Two-electron density-matrix bounds for singlet BeN⁻ at 2.1 Å, (6e, 7o)

The bond is stretched from 1.44 to 2.1 Å. H is the Coulomb Hamiltonian of 6 electrons in the 7 natural orbitals of a ¹A₁ CASSCF/cc-pVTZ solution, with 3 inner orbitals (3 a₁) kept full. This finite model is defined by its integrals in double precision, and its lower bounds say nothing about the continuum.

Orbitals (C2v labels; main atomic weights):
1 (b₁), 2 (b₂): π; N 2p 74%, Be 2p 23%
3 (a₁): σ; Be 2s 58%, N 2p 39%
4 (a₁): σ*; N 2p 56%, Be 2s 34%
5 (b₁), 6 (b₂): π*; Be 2p 68%, N 2p 25%
7 (a₁): Be 2pσ

The determinant Φ with occupations |2220000⟩ lies at −68.7585 hartree. E is H's lowest singlet eigenvalue, in millihartree (mEh) from there, and −E will be called the correlation energy. How closely does each positivity condition bound E, and what does it forbid?

Energy bounds are rounded outwards (lower ones down, upper ones up). The gaps and percentages that follow come from the printed numbers, and are rounded down where marked ≥.

⟨H⟩ is linear in the one- and two-electron density matrices (the moments), so its minimum under conditions that every state obeys is a lower bound, here certified in interval arithmetic. The minimizing moments are called the optimum. With annihilators a, occupations n = a†a and their total N, ⟨B†B⟩ ≥ 0 for any linear combination B of monomials aa (D), a†a† (Q) or a†a (G). For aaa (T1) or a†aa (T2), the three-electron terms cancel in ⟨B†B + BB†⟩ ≥ 0. The moments are spin-invariant, and obey the sum rules ⟨X(N − 6)⟩ = ⟨XS_z⟩ = 0 for X = 1 or a†a. So the 6 electrons form 6 singlet and 9 triplet pairs, and the 8 holes 10 and 18. The 209 distinct moments fill blocks of these sizes.
operators | A₁ | A₂ | B₁ | B₂
D, Q, spin 0 | 12 | 4 | 6 | 6
D, Q, spin 1 | 5 | 4 | 6 | 6
G, spin 0 | 17 | 8 | 12 | 12
G, spin 1 | 17 | 8 | 12 | 12
T1, spin 1/2 | 32 | 24 | 28 | 28
T1, spin 3/2 | 7 | 12 | 8 | 8
T2, spin 1/2 | 99 | 72 | 86 | 86
T2, spin 3/2 | 39 | 36 | 36 | 36

H couples Φ by V = 141 mEh to a function with occupations |2202000⟩ that lies Δ = 257 above it, so those two alone reach about Δ/2 − √(V² + Δ²/4) = −62. Full CI (142 ¹A₁ functions) gives a state Ψ with the leading weights |2220000⟩ 0.652, |2202000⟩ 0.075, |1211100⟩ 0.053, |2111010⟩ 0.053, |0220200⟩ 0.030, |2020020⟩ 0.030 and occupations 1.775, 1.775, 1.646, 0.363, 0.214, 0.214, 0.013. Another singlet lies only about 10 mEh higher, so an optimum may resemble a mixture of states more than Ψ. Ψ proves E ≤ −225.35 and is numerically exact, so a lower bound's gap to that is its own slack. Among cheaper upper bounds, CISD (30 functions) gives −173, CISDT (72 functions) gives −187 and CISDTQ (121 functions) gives −218.7.

In the ladder, Pauli caps each spin orbital at one electron. An eigenvalue is the least value of a condition's mean square over B with coefficients of norm 1, and the last column has those below −10⁻⁵ of the next two conditions, at each optimum.
conditions | E ≥ | gap | gap over −E | seconds | eigenvalues
D | −1945 | 1719.65 | 763% | 0.03 | Q −2.0, G −6.0
D+Pauli | −1704 | 1478.65 | 656% | 0.03 | Q −1.0, G −3.9
DQ | −1440 | 1214.65 | 539% | 0.04 | G −2.0, T1 −0.50
DG | −271.8 | 46.45 | 21% | 0.05 | Q −0.27, T1 −0.27
DQG | −258.8 | 33.45 | 15% | 0.07 | T1 −0.042, T2 −0.063
DQG+T1 | −252.4 | 27.05 | 12% | 0.1 | T2 −0.023
DQG+T2 | −231.73 | 6.38 | 2.8% | 0.5 | T1 −0.0045
DQG+T1+T2 | −231.63 | 6.28 | 2.8% | 0.6 | –

D alone lets orbital 4 [σ*] hold 2.97 electrons, and Pauli closes 14% of the D gap.

The D+Pauli optimum violates Q, for example on orbitals 3 [σ] and 4 [σ*]. Take B₁ = a†₄↑a†₄↓ and B₂ = a†₃↑a†₃↓.
rounded mean of | Ψ | D+Pauli
B₁†B₁ = (1−n₄↑)(1−n₄↓) = 1 − n₄↑ − n₄↓ + n₄↑n₄↓ | 0.754 | 0.808
B₂†B₂ = (1−n₃↑)(1−n₃↓) = 1 − n₃↑ − n₃↓ + n₃↑n₃↓ | 0.114 | 0.699
B₁†B₂ = a₄↓a₄↑a†₃↑a†₃↓ = a†₃↑a†₃↓a₄↓a₄↑ | −0.272 | −1.642
In the last column the cross term's size exceeds the Cauchy–Schwarz limit √(0.808×0.699) = 0.752. For B = B₁ + B₂, ⟨B†B⟩ = 0.808 + 0.699 − 2×1.642 = −1.777, against 0.324 in Ψ. In all, Q closes 18% of the D+Pauli gap. Imposing this 2×2 block alone gives E ≥ −1595, or 41% of the gain from Q. All of Q on these 2 orbitals gives E ≥ −1457, or 94% of that gain.

The DQ optimum violates G, for example on orbitals 1, 2 [π] and 5, 6 [π*]. Take B₁ = a†₁↑a₂↑ and B₂ = a†₅↓a₆↓.
rounded mean of | Ψ | DQ
B₁†B₁ = (1−n₁↑)n₂↑ = n₂↑ − n₁↑n₂↑ | 0.097 | 0.037
B₂†B₂ = (1−n₅↓)n₆↓ = n₆↓ − n₅↓n₆↓ | 0.092 | 0.037
B₁†B₂ = a†₂↑a₁↑a†₅↓a₆↓ = a†₂↑a†₅↓a₆↓a₁↑ | −0.045 | −0.697
In the last column the cross term's size exceeds the Cauchy–Schwarz limit √(0.037×0.037) = 0.037. For B = B₁ + B₂, ⟨B†B⟩ = 0.037 + 0.037 − 2×0.697 = −1.320, against 0.099 in Ψ. In all, G closes 97% of the DQ gap. Imposing this 2×2 block alone gives E ≥ −1435, or 0.4% of the gain from G. All of G on these 4 orbitals gives E ≥ −1240, or 17% of that gain.

The DG optimum violates Q, for example on orbitals 1, 2 [π]. Take B₁ = a†₁↑a†₁↓ and B₂ = a†₂↑a†₂↓.
rounded mean of | Ψ | DG
B₁†B₁ = (1−n₁↑)(1−n₁↓) = 1 − n₁↑ − n₁↓ + n₁↑n₁↓ | 0.061 | 0.044
B₂†B₂ = (1−n₂↑)(1−n₂↓) = 1 − n₂↑ − n₂↓ + n₂↑n₂↓ | 0.061 | 0.044
B₁†B₂ = a₁↓a₁↑a†₂↑a†₂↓ = a†₂↑a†₂↓a₁↓a₁↑ | 0.013 | −0.145
In the last column the cross term's size exceeds the Cauchy–Schwarz limit √(0.044×0.044) = 0.044. For B = B₁ + B₂, ⟨B†B⟩ = 0.044 + 0.044 − 2×0.145 = −0.202, against 0.148 in Ψ. In all, Q closes 28% of the DG gap. Imposing this 2×2 block alone gives E ≥ −270.7, or 8.5% of the gain from Q. All of Q on these 2 orbitals gives E ≥ −270.7, or 8.5% of that gain.

The DQG optimum violates T1, for example on orbitals 3 [σ], 4 [σ*] and 7 [Be 2pσ]. For B = a₇↑a₄↑a₃↑ (braces are anticommutators), {B†, B} = n₃↑n₄↑n₇↑ + (1−n₃↑)(1−n₄↑)(1−n₇↑) = 1 − n₃↑ − n₄↑ − n₇↑ + n₃↑n₄↑ + n₃↑n₇↑ + n₄↑n₇↑ has the mean 0.032 in Ψ, but −0.016 in that optimum. In all, T1 closes 19% of the DQG gap. Imposing this inequality alone gains next to nothing. All of T1 on these 3 orbitals gives E ≥ −258.6, or 3.1% of the gain from T1.

The DQG optimum violates T2, for example on orbitals 1, 2 [π] and 3 [σ]. For B = a†₃↓a₂↑a₁↑, {B†, B} = n₁↑n₂↑(1−n₃↓) + (1−n₁↑)(1−n₂↑)n₃↓ = n₃↓ + n₁↑n₂↑ − n₁↑n₃↓ − n₂↑n₃↓ has the mean 0.089 in Ψ, but −0.016 in that optimum. In all, T2 closes 81% of the DQG gap. Imposing this inequality alone gains next to nothing. All of T2 on these 3 orbitals gains next to nothing.

The DQG+T1 optimum violates T2, for example on orbitals 1 [π], 4 [σ*], 5, 6 [π*] and 7 [Be 2pσ]. Take B₁ = a†₅↓a₇↑a₁↑, B₂ = a†₆↓a₆↑a₄↑ and B₃ = a†₅↓a₅↑a₄↑, with {B₁†, B₂} = 0.
rounded mean of | Ψ | DQG+T1
{B₁†, B₁} = n₁↑(1−n₅↓)n₇↑ + (1−n₁↑)n₅↓(1−n₇↑) = n₅↓ − n₁↑n₅↓ + n₁↑n₇↑ − n₅↓n₇↑ | 0.0758 | 0.0918
{B₂†, B₂} = n₄↑n₆↑(1−n₆↓) + (1−n₄↑)(1−n₆↑)n₆↓ | 0.0224 | 0.0164
{B₃†, B₃} = n₄↑n₅↑(1−n₅↓) + (1−n₄↑)(1−n₅↑)n₅↓ | 0.0224 | 0.0164
{B₁†, B₃} = [(1−n₅↓) + n₅↓]a†₁↑a†₇↑a₅↑a₄↑ = a†₁↑a†₇↑a₅↑a₄↑ | −0.0049 | −0.0250
{B₂†, B₃} = [n₄↑ + (1−n₄↑)]a†₅↓a†₆↑a₆↓a₅↑ = a†₅↓a†₆↑a₆↓a₅↑ | −0.0163 | −0.0176
For B = B₁ + 2B₂ + 3B₃, the last column gives ⟨B†B + BB†⟩ = 0.0918 + 4×0.0164 + 9×0.0164 − 6×0.0250 − 12×0.0176 = −0.0562, against 0.1420 in Ψ. In all, T2 closes 77% of the DQG+T1 gap. Imposing this 3×3 block alone gives E ≥ −252.2, or 1.0% of the gain from T2. All of T2 on these 5 orbitals gives E ≥ −251.2, or 5.8% of that gain.

The optima's moments, here and above, are uncertified. In this selection, n with no arrow counts both spins, and S is an orbital's spin.
rounded mean of | Ψ | DQG+T1+T2 | DQG+T1 | DQG | DQ
n₁, n₂ | 1.775 | 1.705 | 1.559 | 1.504 | 1.104
n₃ | 1.646 | 1.640 | 1.673 | 1.711 | 1.010
n₄ | 0.363 | 0.467 | 0.754 | 0.839 | 0.881
n₅, n₆ | 0.214 | 0.229 | 0.198 | 0.187 | 0.895
n₇ | 0.013 | 0.025 | 0.058 | 0.067 | 0.110
a†₄↑a†₄↓a₃↓a₃↑ | −0.272 | −0.250 | −0.159 | −0.144 | −0.712
a†₅↑a†₅↓a₁↓a₁↑ | −0.199 | −0.191 | −0.177 | −0.166 | −0.123
a†₄↑a†₄↓a₁↓a₁↑ | −0.073 | −0.068 | −0.047 | −0.071 | 0.066
S₁·S₃ | −0.045 | −0.052 | −0.053 | −0.036 | 0.206
S₄·S₅ | −0.044 | −0.047 | −0.039 | −0.035 | 0.222

So −231.63 ≤ E ≤ −225.35. CISD provably holds at least 173/258.8 ≥ 66.8% of the correlation energy by DQG, and 173/231.63 ≥ 74.6% by DQG+T1+T2.